Ising model on the trellis lattice, with J₁, J₂, J₂′, J₅, J₆ and J₇

The infinite trellis lattice has sites (0,0), (0,1), repeated with periods (2,0) and (1,2), with metric R² = x² + 3y². Each site has a spin σ = ±1, and H = Σ J σᵢσⱼ, counting each pair once, with couplings labelled by symmetry class.

class | R² | example | pairs per site
1 | 3 | (0,0) to (0,1) | 1/2
2 | 4 | (1,−1) to (0,0) | 1
2′ | 4 | (0,0) to (2,0) | 1
5 | 13 | (0,0) to (1,2) | 2
6 | 16 | (0,0) to (4,0) | 1
7 | 19 | (0,0) to (4,1) | 1

Bound the ground-state energy per site, E₀, for (J₁, J₂, J₂′, J₅, J₆, J₇) = (4, −2, −1, 1, 1, −1), (3, −1, 2, −1, −2, −2), (−4, 2, 2, −4, 3, 4), (3, 2, −1, 1, 1, 1) and (4, −3, −1, −2, 2, 1).

With spatial averages C = ⟨σᵢσⱼ⟩, the energy per site is E = (1/2)J₁C₁ + J₂C₂ + J₂′C₂′ + 2J₅C₅ + J₆C₆ + J₇C₇. An inequality that holds in every state of a small cluster can be averaged over all the cluster's symmetry images. That makes it a linear constraint on these moments in any configuration, periodic or not. Below, a, b, c, … are the values on a cluster's sites, in order, and brackets give the classes of their pairs. Each step adds a constraint that the last optimum violates, and minimizes E again. The steps were picked from a wider search, with the final certificate known.

For (4, −2, −1, 1, 1, −1), E = 2C₁ − 2C₂ − C₂′ + 2C₅ + C₆ − C₇. Term by term, E ≥ −9 at the moments (C₁, C₂, C₂′, C₅, C₆, C₇) = (−1, 1, 1, −1, −1, 1).
On the straight row a (−2,0), b (0,0), c (2,0) [ab, bc in class 2′; ac in 6], ⟨(a−b+c)²⟩ = 3 − 4C₂′ + 2C₆ ≥ 1, as the sum is odd, so L₁ = 1 − 2C₂′ + C₆ ≥ 0. It was −2 at the last optimum; now linear programming gives E ≥ −8 at (−1, 1, 0, −1, −1, 1).
On the equilateral triangle a (1,−1), b (0,0), c (2,0) [ab, ac in 2; bc in 2′], (b+c−a)² ≥ 1 gives L₂ = 1 − 2C₂ + C₂′ ≥ 0. It was −1; now E ≥ −7 at (−1, 1, 1, −1, 1, 1).
On (0,0), (4,0), (0,1) [ac in 1; ab in 6; bc in 7], (a−b+c)² ≥ 1 gives L₃ = 1 + C₁ − C₆ − C₇ ≥ 0. It was −2, but (−1, 1/2, 0, −1, −1, 1) still reaches −7.
On (1,−2), (0,0), (2,0) [bc in 2′; ab, ac in 5], (a+b+c)² ≥ 1 gives L₄ = 1 + C₂′ + 2C₅ ≥ 0. It was −1; now E ≥ −6 at (−1, 1/2, 0, −1/2, −1, 1).
The certificate is E + 6 = (3/2)L₁ + L₂ + (1/2)L₃ + L₄ + (3/2)(1 + C₁) + (1/2)(1 − C₇), in which no term is negative. From above, a search of periodic cells suggests σ = −1 only where 2x − 3y ≡ 0, 1, 5, 12 mod 16 (8-site cell). Per cell 4 of 4, 2 of 8, 4 of 8, 12 of 16, 8 of 8 and 0 of 8 pairs are antiparallel, which matches the optimum, so E₀ = −6.
Relative to the ordering energy (a uniformly random configuration’s energy minus this one’s), 6, the gap went 50%, 33%, 17%, 17%, 0, and dropping one constraint reopens it to 50% (L₁), 17% (L₂), 17% (L₃) or 17% (L₄). For general couplings the multipliers are (2J₅ − J₂ − 2J₂′)/4 on L₁, −J₂/2 on L₂, (2J₅ − J₂ − 2J₂′ − 4J₆)/4 on L₃, J₅ on L₄, (2J₁ + J₂ + 2J₂′ − 2J₅ + 4J₆)/4 on (1 + C₁) and (J₂ + 2J₂′ − 2J₅ + 4J₆ − 4J₇)/4 on (1 − C₇). Varying J₂′ alone, the proof holds for −2 ≤ J₂′ ≤ 0. Below −2 the structure is beaten by σ = −1 only where x + y ≡ 0 mod 2 (4-site cell), with moments (−1, 1, 1, −1, 1, −1).

For (3, −1, 2, −1, −2, −2), E = (3/2)C₁ − C₂ + 2C₂′ − 2C₅ − 2C₆ − 2C₇. With L₁ to L₄, E ≥ −13/2 at (1, 0, −1, 1, 1, 1).
On the sites of L₄, (b+c−a)² ≥ 1 gives L₅ = 1 + C₂′ − 2C₅ ≥ 0. It was −2; now E ≥ −9/2 at (1, 0, −1, 0, 1, 1).
The certificate is E + 9/2 = (1/2)L₂ + (3/2)L₃ + L₅ + (1/2)(1 + C₂′) + (1/2)(1 − C₆) + (1/2)(1 − C₇). Take σ = −1 only where 2x − y ≡ 0, 7 mod 8 (4-site cell). Per cell 0 of 2, 2 of 4, 4 of 4, 4 of 8, 0 of 4 and 0 of 4 pairs are antiparallel, which matches the optimum, so E₀ = −9/2.
Relative to the ordering energy, 9/2, the gap went 44%, 0, and dropping one constraint reopens it to 22% (L₂), 67% (L₃) or 44% (L₅). The simpler choice of σ = +1 everywhere has moments (1, 1, 1, 1, 1, 1), so the certificate's nonzero term is 1 + C₂′ = 2, and it lies (1/2)·2 = 1 above the lower bound.

For (−4, 2, 2, −4, 3, 4), E = −2C₁ + 2C₂ + 2C₂′ − 8C₅ + 3C₆ + 4C₇. With L₁ to L₅, E ≥ −15 at (1, −1, 0, 1/2, −1, −1).
On (0,0), (0,1), (1,2) [ab in 1; bc in 2; ac in 5], (b+c−a)² ≥ 1 gives L₆ = 1 − C₁ + C₂ − C₅ ≥ 0. It was −3/2; now E ≥ −12 at (1, 1/2, 0, 1/2, −1, −1).
The certificate is E + 12 = (1/2)L₁ + 3L₅ + 2L₆ + (5/2)(1 + C₆) + 4(1 + C₇). Take σ = −1 only where 2x − y ≡ 0, 3, 4, 15 mod 16 (8-site cell). Per cell 0 of 4, 2 of 8, 4 of 8, 4 of 16, 8 of 8 and 8 of 8 pairs are antiparallel, which matches the optimum, so E₀ = −12.
Relative to the ordering energy, 12, the gap went 25%, 0, and dropping one constraint reopens it to 8.3% (L₁), 42% (L₅) or 25% (L₆). For general couplings the multipliers are (−J₂ − 2J₂′ − 2J₅)/4 on L₁, (−J₂ − 2J₅)/2 on L₅, J₂ on L₆, (−J₁ − 2J₂)/2 on (1 − C₁), (J₂ + 2J₂′ + 2J₅ + 4J₆)/4 on (1 + C₆) and J₇ on (1 + C₇). Varying J₆ alone, the proof holds for J₆ ≥ 1/2. Below 1/2 the structure is beaten by σ = −1 only where y ≡ 1 mod 2 (2-site cell), with moments (−1, −1, 1, 1, 1, −1).

For (3, 2, −1, 1, 1, 1), E = (3/2)C₁ + 2C₂ − C₂′ + 2C₅ + C₆ + C₇. With L₁ to L₆, E ≥ −13/2 at (−1, −1, 1, −1, 1, −1).
On the sites of L₆, (a+b+c)² ≥ 1 gives L₇ = 1 + C₁ + C₂ + C₅ ≥ 0. It was −2; now E ≥ −17/4 at (1/2, −1, 0, −1/2, −1, −1).
On the sites of L₂, (a+b+c)² ≥ 1 gives L₈ = 1 + 2C₂ + C₂′ ≥ 0. It was −1; now E ≥ −4 at (0, −1/2, 0, −1/2, −1, −1).
On the sites of L₃, (a+b+c)² ≥ 1 gives L₉ = 1 + C₁ + C₆ + C₇ ≥ 0. It was −1; now E ≥ −23/6 at (1/3, −2/3, 1/3, −2/3, −1/3, −1).
On a (0,0), b (−2,0), c (2,1), d (1,−1) [da in 2; ab in 2′; cd in 5; bc in 7], one of a = b, b ≠ c, c ≠ d, d ≠ a must fail. Their failure rates obey (1 − C₂′)/2 + (1 + C₇)/2 + (1 + C₅)/2 + (1 + C₂)/2 ≥ 1, or L₁₀ = 2 + C₂ − C₂′ + C₅ + C₇ ≥ 0. It was −2/3; now E ≥ −7/2 at (1/5, −3/5, 1/5, −3/5, −3/5, −3/5).
On a (0,0), b (4,0), c (0,1), d (4,1), e (1,2), f (3,2), add these lines, whose means follow the arrows:
  ac + bd → 2C₁
  ce + df → 2C₂
  −2ef → −2C₂′
  ae + bf → 2C₅
  ab + cd → 2C₆
  ad + bc → 2C₇
Over 2⁶ states the least sum is −4, so L₁₁ = 2 + C₁ + C₂ − C₂′ + C₅ + C₆ + C₇ ≥ 0. It was −2/5; now E ≥ −19/6 at (1/3, −2/3, 1/3, −2/3, −1/3, −1/3).
The certificate is E + 19/6 = (1/6)L₁ + (1/6)L₄ + (2/3)L₇ + (1/6)L₈ + (1/6)L₁₀ + (5/6)L₁₁. Take σ = −1 only where 2x − 5y ≡ 0, 4, 8, 15, 19, 23 mod 24 (12-site cell). Per cell 2 of 6, 10 of 12, 4 of 12, 20 of 24, 8 of 12 and 8 of 12 pairs are antiparallel, which matches the optimum, so E₀ = −19/6.
Relative to the ordering energy, 19/6, the gap went 105%, 34%, 26%, 21%, 11%, 0, and dropping one constraint reopens it to 11% (L₁), 4.2% (L₄), 21% (L₇), 4.2% (L₈), 11% (L₁₀) or 11% (L₁₁). As C₅ = −2/3 + (1/6)L₁ + (5/12)L₄ + (1/6)L₇ − (1/12)L₈ + (1/6)L₁₀ − (1/6)L₁₁, any configuration within ε of E₀ has −2/3 − (1/2)ε ≤ C₅ ≤ −2/3 + (5/2)ε.

For (4, −3, −1, −2, 2, 1), E = 2C₁ − 3C₂ − C₂′ − 4C₅ + 2C₆ + C₇. With L₁ to L₁₁, E ≥ −9 at (−1, 1, 1, 1, 1, −1).
On the sites of L₆, (a+b−c)² ≥ 1 gives L₁₂ = 1 + C₁ − C₂ − C₅ ≥ 0. It was −2; now E ≥ −6 at (1/3, 2/3, 1/3, 2/3, −1/3, −1).
On a (−2,0), b (0,0), c (1,−1), d (2,1) [bc in 2; ab in 2′; cd in 5; da in 7], one of a = b, b = c, c = d, d ≠ a must fail. Their failure rates obey (1 − C₂′)/2 + (1 − C₂)/2 + (1 − C₅)/2 + (1 + C₇)/2 ≥ 1, or L₁₃ = 2 − C₂ − C₂′ − C₅ + C₇ ≥ 0. It was −2/3; now E ≥ −29/5 at (1/5, 3/5, 1/5, 3/5, −3/5, −3/5).
On the sites of L₁₁, add:
  ac + bd → 2C₁
  −(ce + df) → −2C₂
  −2ef → −2C₂′
  −(ae + bf) → −2C₅
  ab + cd → 2C₆
  ad + bc → 2C₇
Over 2⁶ states the least sum is −4, so L₁₄ = 2 + C₁ − C₂ − C₂′ − C₅ + C₆ + C₇ ≥ 0. It was −2/5; now E ≥ −11/2 at (0, 1/2, 0, 1/2, −1, 0).
The certificate is E + 11/2 = L₁ + (5/8)L₂ + (9/8)L₅ + (1/4)L₉ + L₁₂ + (3/4)L₁₄. Take σ = −1 only where 2x − y ≡ 0, 3, 4, 7 mod 16 (8-site cell). Per cell 2 of 4, 2 of 8, 4 of 8, 4 of 16, 8 of 8 and 4 of 8 pairs are antiparallel, which matches the optimum, so E₀ = −11/2.
Relative to the ordering energy, 11/2, the gap went 64%, 9.1%, 5.5%, 0, and dropping one constraint reopens it to 27% (L₁), 9.1% (L₂), 18% (L₅), 18% (L₁₂) or 5.5% (L₁₄). Dropping just L₉ costs nothing. The simpler choice of σ = −1 only where y ≡ 1 mod 2 (2-site cell) has moments (−1, −1, 1, 1, 1, −1), so the certificate's nonzero term is L₂ = 4, and it lies (5/8)·4 = 5/2 above the lower bound.

The searches whose results were kept took 0.4 s.